15 repelling beads joined by 14 springs into a star with arms of 2, 2, 2, 2, 3 and 3 springs

Classical beads a to o move in three dimensions. Each of the springs ab, bc, cd, de, dg, di, dk, dm, ef, gh, ij, kl, mn, no has the energy r²/2, and each of the 105 pairs of beads adds 1/r, r being their distance. Springs can cross. Enclose the lowest energy E₀.

Bounds are rounded outwards (lower ones down, upper ones up), the best c down, and energies in other dimensions up. Unless stated otherwise, gaps come from the printed bounds, and shares of the gap are rounded so that they add up.

For any w > 0, 1/r ≥ m(w) − wr²/2 with m = (3/2)w^(1/3), and equality at w = 1/r³. Giving each pair a weight w leaves Σ m(w) plus a quadratic form in the positions, with the matrix Ω = L − L(w), where L is the springs' graph Laplacian and L(w) that of the weights. So Ω ⪰ 0 proves E₀ ≥ Σ m(w).

Equal weights. The degrees are 1, 2, 2, 6, 2, 1, 2, 1, 2, 1, 2, 1, 2, 2, 1, and det(λ − L) = λ(λ² − 3λ + 1)³(λ³ − 5λ² + 6λ − 1)(λ⁵ − 14λ⁴ + 64λ³ − 120λ² + 87λ − 15). Its lowest nonzero root, 0.1981, must cover the eigenvalue 15w of L(w), so w = 0.0132 (rounded down) and E₀ ≥ 37.22.

Paths. There are 14, 23, 32, 25, 10, 1 pairs at graph distances D = 1, 2, 3, 4, 5, 6. Try w = c/D³. By Cauchy–Schwarz a pair's r² is at most D times the sum of r² along a shortest path, so it loads each spring there by c/D², shared equally among such paths. The loads, divided by c, are
cd dm: 1 + 6/4 + 11/9 + 11/16 + 6/25 + 1/36 = 4.6775
de dg di dk: 1 + 6/4 + 10/9 + 7/16 + 2/25 = 4.1286
bc mn: 1 + 2/4 + 6/9 + 10/16 + 6/25 + 1/36 = 3.0594
ef gh ij kl: 1 + 1/4 + 5/9 + 5/16 + 2/25 = 2.1981
ab no: 1 + 1/4 + 1/9 + 5/16 + 5/25 + 1/36 = 1.9014
Loads up to 1 keep Ω ⪰ 0, so c ≈ 0.2138. The unrounded c gives m ≈ 0.8969, 0.4485, 0.2990, 0.2242, 0.1794, 0.1495 and E₀ ≥ 39.98. Testing Ω directly allows c = 0.3298, for 46.20.

Free weights. E is convex in the Gram matrix of the beads, so its minimum in 14 dimensions is easy to find, and its unrounded distances give the best w, here rounded down.
pairs | D | r | w | m | r in 3D
ab no | 1 | 1.195 | 0.586 | 1.2552 | 1.20
bc mn | 1 | 1.481 | 0.307 | 1.0119 | 1.50
cd dm | 1 | 1.889 | 0.148 | 0.7934 | 1.92
de dg di dk | 1 | 1.727 | 0.194 | 0.8683 | 1.72
ef gh ij kl | 1 | 1.261 | 0.498 | 1.1890 | 1.27
ac mo | 2 | 2.676 | 0.0522 | 0.5606 | 2.69
bd dn | 2 | 3.370 | 0.0261 | 0.4449 | 3.42
ce cg ci ck em gm im km | 2 | 2.808 | 0.0451 | 0.5339 | 2.58
cm | 2 | 3.037 | 0.0357 | 0.4939 | 3.85
df dh dj dl | 2 | 2.989 | 0.0374 | 0.5016 | 2.99
eg ei ek gi gk ik | 2 | 2.649 | 0.0537 | 0.5659 | 2.44–3.44
ad do | 3 | 4.565 | 0.0105 | 0.3285 | 4.62
be bg bi bk en gn in kn | 3 | 4.086 | 0.0146 | 0.3666 | 3.83
bm cn | 3 | 4.328 | 0.0123 | 0.3463 | 5.34
cf ch cj cl fm hm jm lm | 3 | 3.854 | 0.0174 | 0.3887 | 3.55
eh ej el fg fi fk gj gl hi hk il jk | 3 | 3.702 | 0.0197 | 0.4051 | 3.45–4.71
ae ag ai ak eo go io ko | 4 | 5.196 | 0.00712 | 0.2886 | 4.93
am co | 4 | 5.442 | 0.0062 | 0.2756 | 6.54
bf bh bj bl fn hn jn ln | 4 | 4.944 | 0.00827 | 0.3033 | 4.54
bn | 4 | 5.445 | 0.00619 | 0.2754 | 6.84
fh fj fl hj hl jl | 4 | 4.571 | 0.0104 | 0.3274 | 4.23–5.98
af ah aj al fo ho jo lo | 5 | 5.947 | 0.00475 | 0.2521 | 5.50
an bo | 5 | 6.457 | 0.00371 | 0.2322 | 8.04
ao | 6 | 7.394 | 0.00247 | 0.2028 | 9.23
Ω has the diagonal 0.291, 0.967, 1.189, 4.705, 0.954, 0.313, 0.954, 0.313, 0.954, 0.313, 0.954, 0.313, 1.189, 0.967, 0.291, and exact elimination finds only the positive pivots 0.291, 0.379, 0.169, 1.04, 0.743, 0.002, 0.705, 0.001, 0.649, 0.001, 0.550, 0.001, 0.173, 0.009. So E₀ ≥ 48.99. Weights of 14 digits (0.02 s) give 49.01, and with the best of 150 descents in 3D,
49.01 ≤ E₀ ≤ 49.54.

Relative to the upper bound, the gap is 25% with equal weights, 19% with paths, 6.7% with the best c and 1.1% with free weights. The relaxed optimum spans 5 dimensions (numerically), with Σx² = 46.8, 28.9, 14.0, 14.0, 14.0 along its principal axes. The trial has Σx² = 73.4, 23.8, 23.8. Of the gap, from unrounded values, 0.1% is the quadratic form Ω, and the tangents lose 99.9%, led by the rows of eh (23.2%), eg (19.8%) and fh (11.7%). The best energies found in 1D (73.03) and in 2D (51.11) obey the same bound.